H₄³⁺ as a zigzag: a lower bound from the local energy of a combination of Slater functions

An electron moves around these fixed nuclei, with positions (x, y, z) in bohr:
  1: charge 1 at (6.25, 2.15, 0)
  2: charge 1 at (2.5, −1.25, 0)
  3: charge 1 at (−2.5, 1.25, 0)
  4: charge 1 at (−6.25, −2.15, 0)
E is the ground-state energy. In atomic units, without the constant repulsion between the nuclei, H = −∇²/2 + V, where V is the sum over the nuclei of −(charge)/(distance from the nucleus). Write Δ for ∇².
A variational calculation with many Gaussians gives E ≈ −1.0090 (computed). The task is to prove a lower bound without a basis set.

Terms that are alike share a coefficient, and are written as sums:
  Σ is over all the nuclei
  Σ_A is over nuclei 1 and 4
  Σ_B is over nuclei 2 and 3
  Σ_K is over the pairs (1, 2) and (4, 3), 5.1 apart
  Σ_L is over the pair (2, 3), 5.6 apart
Inside a sum, a is the electron's distance from the first nucleus and b from the second. So |∇a| = 1 and Δa = 2/a, and c = ∇a·∇b is the cosine of the angle between the directions to the two nuclei. Also r² = x² + y² + z².

For a positive function P, which may have cusps but no kink across a surface, the local energy of φ = P is
  W = Hφ/φ = V − ΔP/(2P).
For any state ψ, integration by parts gives ⟨ψ|H − W|ψ⟩ = ∫|∇ψ − ψ∇φ/φ|²/2 ≥ 0, so E ≥ inf W (Barta's inequality). If P is a linear combination of fixed functions, W ≥ a given bound is one linear constraint on the coefficients for each point, so the best bound comes from linear programs, and needs no integrals. Only a few constraints are active. Adding a multiple of f to P changes W at the rate ((V − W)f − Δf/2)/P. The sum of these rates, weighted by the active constraints' Lagrange multipliers, is the rate at which the best bound starts to change, so it gives the coefficient's sign. The exception is an f that outgrows P far away, as a negative coefficient would then make P negative. Limits are for ε → 0⁺. Where W diverges, the constraint is that its leading coefficient is not negative, and the rates are those of that coefficient. The rates use the printed coefficients. Multipliers and optimized values are only computed. The multipliers add up to 1, apart from those where W diverges, and negligible ones are left out. “Proved” means that P > 0 and W ≥ the bound were verified for all configurations by interval arithmetic on boxes, with 1/r as a coordinate far away, and with each pole bounded through its coefficient. Proved bounds are rounded down, and the gaps and their percentages come from the bounds and E as printed.

Far away, W tends to −k²/2 if P falls off as exp(−kr), so the bound can only approach E if k ≤ √(−2E) ≈ 1.42. Start with equal orbitals on all the nuclei, P = Σ(exp(−1.3a)). At a nucleus, W has a pole with coefficient 1.3/P minus the charge. For one nucleus of each kind:
  nucleus 1: P ≈ 1.001, coefficient 0.299
  nucleus 2: P ≈ 1.002, coefficient 0.297
No pole is negative, and E ≥ −1.4 is proved, which leaves a gap of 0.39 to the computed E. W is lowest at (0, 0, 0), 2.8 from nuclei 2 and 3, which is constraint (1).

Each new term comes from a scan of simple ones, with exponents and constants sized from the variational calculation. Every candidate in turn is added, with all the coefficients roughly optimized, and is set aside if that fails or makes them very large. One of the rest is picked by how close its bound comes to the computed E, with a penalty for a long formula. The other candidates shown are sampled afterwards, favouring those that gain, but leaving out any that beat it or nearly tie. Pairs of the candidates shown are tried too, though some may be skipped. A pair is kept only if it looks clearly better than those tried that include the term picked and have no tiny coefficient. The search also tries dropping a term that it added earlier. These tries are reported only when they are adopted.

Round 1. About 70 candidates are tried for a term βf, including these:
  f = Σ_K(exp(−1.3a)/(5 + b)), Δf = Σ_K((−2.6/(a(5 + b)) + 1.69/(5 + b) − 2/(b(5 + b)²) + 2.6c/(5 + b)² + 2/(5 + b)³) exp(−1.3a)).
  f = Σ_K((a + b)² exp(−0.65a − 0.65b)), Δf = Σ_K((4(a + b)/a − 1.3(a + b)²/a + 4(a + b)/b − 1.3(a + b)²/b + 4(1 + c) − 5.2(1 + c)(a + b) + 0.845(1 + c)(a + b)²) exp(−0.65a − 0.65b)). It outgrows P far away, so β ≥ 0.
  f = Σ_K(ab exp(−0.65a − 0.65b)), Δf = Σ_K((2a/b + 2b/a − 1.3a(2 + c) − 1.3b(2 + c) + 2c + 0.845ab(1 + c)) exp(−0.65a − 0.65b)). It outgrows P far away, so β ≥ 0.
  f = Σ_K(exp(−1.3a)/(1 + b)), Δf = Σ_K((−2.6/(a(1 + b)) + 1.69/(1 + b) − 2/(b(1 + b)²) + 2.6c/(1 + b)² + 2/(1 + b)³) exp(−1.3a)).
With all the coefficients optimized again:
  f | rate at (1) | best β | bound
  Σ_K(exp(−1.3a)/(5 + b)) | −0.00032 | no gain (meaning under about 1% of what is left to gain)
  Σ_K((a + b)² exp(−0.65a − 0.65b)) | 2.3 | 0.29 | −1.18
  Σ_K(ab exp(−0.65a − 0.65b)) | 0.57 | 0.66 | −1.21
  Σ_K(exp(−1.3a)/(1 + b)) | −0.00088 | no gain
Keep Σ_K((a + b)² exp(−0.65a − 0.65b)), so that P = Σ(exp(−1.3a)) + β Σ_K((a + b)² exp(−0.65a − 0.65b)).
With β = 0.29, E ≥ −1.184 is proved, which leaves a gap of 0.18.
At the optimum, the active constraints are:
  (1) (0, 0, 0), 2.8 from nuclei 2 and 3: multiplier 0.74
  (2) (−2.8, 0.7, 0), 0.63 from nucleus 3: multiplier 0.26

Round 2. About 70 candidates are tried for a term γf, including these:
  f = Σ_L(exp(−1.3b)/(1 + a) + exp(−1.3a)/(1 + b)), Δf = Σ_L((−2.6/(a(1 + b)) + 1.69/(1 + b) − 2/(b(1 + b)²) + 2.6c/(1 + b)² + 2/(1 + b)³) exp(−1.3a) + (−2.6/(b(1 + a)) + 1.69/(1 + a) − 2/(a(1 + a)²) + 2.6c/(1 + a)² + 2/(1 + a)³) exp(−1.3b)).
  f = Σ_L(ab exp(−a − b)), Δf = Σ_L((2a/b + 2b/a − 4a − 4b + 2c + 2ab − 2ac − 2bc + 2abc) exp(−a − b)).
  f = Σ_L(exp(−1.3b)/(5 + a) + exp(−1.3a)/(5 + b)), Δf = Σ_L((−2.6/(a(5 + b)) + 1.69/(5 + b) − 2/(b(5 + b)²) + 2.6c/(5 + b)² + 2/(5 + b)³) exp(−1.3a) + (−2.6/(b(5 + a)) + 1.69/(5 + a) − 2/(a(5 + a)²) + 2.6c/(5 + a)² + 2/(5 + a)³) exp(−1.3b)).
  f = Σ_L(exp(−0.65a − 0.65b)), Δf = Σ_L((−1.3/a − 1.3/b + 0.845(1 + c)) exp(−0.65a − 0.65b)).
With all the coefficients optimized again:
  f | rates at (1), (2) | weighted sum | best γ | bound
  Σ_L(exp(−1.3b)/(1 + a) + exp(−1.3a)/(1 + b)) | 0.013, 0.025 | 0.016 | 5.6 | −1.147
  Σ_L(ab exp(−a − b)) | 0.13, −0.0082 | 0.094 | 1.4 | −1.128
  Σ_L(exp(−1.3b)/(5 + a) + exp(−1.3a)/(5 + b)) | −0.00074, 0.017 | 0.0039 | 5.0 | −1.170
  Σ_L(exp(−0.65a − 0.65b)) | 0.10, −0.0060 | 0.072 | 1.0 | −1.132
Keep Σ_L(ab exp(−a − b)), so that P = Σ(exp(−1.3a)) + β Σ_K((a + b)² exp(−0.65a − 0.65b)) + γ Σ_L(ab exp(−a − b)).
With γ = 2 and β = 0.1, E ≥ −1.131 is proved, which leaves a gap of 0.12.

Round 3. About 70 candidates are tried for a term δf, including these:
  f = Σ_B(exp(−1.3a)/(1 + a)), Δf = Σ_B((−2.6/(a(1 + a)) + 1.69/(1 + a) − 2/(a(1 + a)²) + 2.6/(1 + a)² + 2/(1 + a)³) exp(−1.3a)).
  f = Σ_B(exp(−1.3a)/(5 + a)), Δf = Σ_B((−2.6/(a(5 + a)) + 1.69/(5 + a) − 2/(a(5 + a)²) + 2.6/(5 + a)² + 2/(5 + a)³) exp(−1.3a)).
  f = Σ_K(exp(−1.3a − 0.65b)), Δf = Σ_K((−2.6/a − 1.3/b + 0.4225(5 + 4c)) exp(−1.3a − 0.65b)).
  f = Σ_B(a³ exp(−1.3a)), Δf = Σ_B((12a − 10.4a² + 1.69a³) exp(−1.3a)). It outgrows P far away, so δ ≥ 0.
With all the coefficients optimized again:
  f | best δ | bound
  Σ_B(exp(−1.3a)/(1 + a)) | −0.14 | −1.111
  Σ_B(exp(−1.3a)/(5 + a)) | −2.4 | −1.099
  Σ_K(exp(−1.3a − 0.65b)) | 4.6 | −1.122
  Σ_B(a³ exp(−1.3a)) | no gain
Keep Σ_B(exp(−1.3a)/(5 + a)), so that P = Σ(exp(−1.3a)) + β Σ_K((a + b)² exp(−0.65a − 0.65b)) + γ Σ_L(ab exp(−a − b)) + δ Σ_B(exp(−1.3a)/(5 + a)).
With δ = −2.3, γ = 0.6 and β = 0.07, E ≥ −1.1 is proved, which leaves a gap of 0.091.
At the optimum, the active constraints are:
  (1) (3.2, −0.23, 0), 1.2 from nucleus 2: multiplier 0.93
  (2) (0.3, −2.1, 0), 2.4 from nucleus 2: multiplier 0.07
  (3) (2.5 + ε, −1.25, 0), on nucleus 2: the coefficient of 1/ε in W, multiplier 0.14

Round 4. So far k = 1.3. Try other values in P = Σ(exp(−ka)) + β Σ_K((a + b)² exp(−0.5ka − 0.5kb)) + γ Σ_L(ab exp(−a − b)) + δ Σ_B(exp(−ka)/(5 + a)), optimizing the coefficients for each:
  k = 1: no bound
  k = 1.1: −1.108
  k = 1.2: −1.106
  k = 1.3: −1.099
  k = 1.4: −1.130
So k stays at 1.3.

Round 5. About 60 candidates are tried for a term ηf, including these:
  f = Σ_A(exp(−1.3a)), Δf = Σ_A((1.69 − 2.6/a) exp(−1.3a)).
  f = Σ_K(a² exp(−1.3b)), Δf = Σ_K((6 − 2.6a²/b + 1.69a² − 5.2ac) exp(−1.3b)).
  f = Σ_K(exp(−1.04a − 0.26b)), Δf = Σ_K((−2.08/a − 0.52/b + 0.0676(17 + 8c)) exp(−1.04a − 0.26b)).
  f = Σ_K(exp(−0.65a − 0.65b)/(a + b)), Δf = Σ_K((−1.3/(a(a + b)) − 1.3/(b(a + b)) + 0.845(1 + c)/(a + b) − 2/(a(a + b)²) − 2/(b(a + b)²) + 2.6(1 + c)/(a + b)² + 4(1 + c)/(a + b)³) exp(−0.65a − 0.65b)).
With all the coefficients optimized again:
  f | rates at (1), (2), (3) | weighted sum | best η | bound
  Σ_A(exp(−1.3a)) | −0.024, −0.0022, −0.0023 | −0.023 | −0.72 | −1.085
  Σ_K(a² exp(−1.3b)) | −13, 5.5, 12 | −10 | −0.00058 | −1.094
  Σ_K(exp(−1.04a − 0.26b)) | −0.0050, −0.0040, −0.0064 | −0.0058 | no gain
  Σ_K(exp(−0.65a − 0.65b)/(a + b)) | 0.022, −0.0023, −0.0019 | 0.020 | 0.59 | −1.089
Keep Σ_A(exp(−1.3a)), so that P = Σ(exp(−1.3a)) + β Σ_K((a + b)² exp(−0.65a − 0.65b)) + γ Σ_L(ab exp(−a − b)) + δ Σ_B(exp(−1.3a)/(5 + a)) + η Σ_A(exp(−1.3a)).
With η = −0.7, δ = −2.3, γ = 1 and β = 0.06, E ≥ −1.087 is proved, which leaves a gap of 0.078.

In all, P = Σ(exp(−1.3a)) + 0.06 Σ_K((a + b)² exp(−0.65a − 0.65b)) + Σ_L(ab exp(−a − b)) − 2.3 Σ_B(exp(−1.3a)/(5 + a)) − 0.7 Σ_A(exp(−1.3a))
gives E ≥ −1.087. The gap is 7.7% of the binding energy, −E.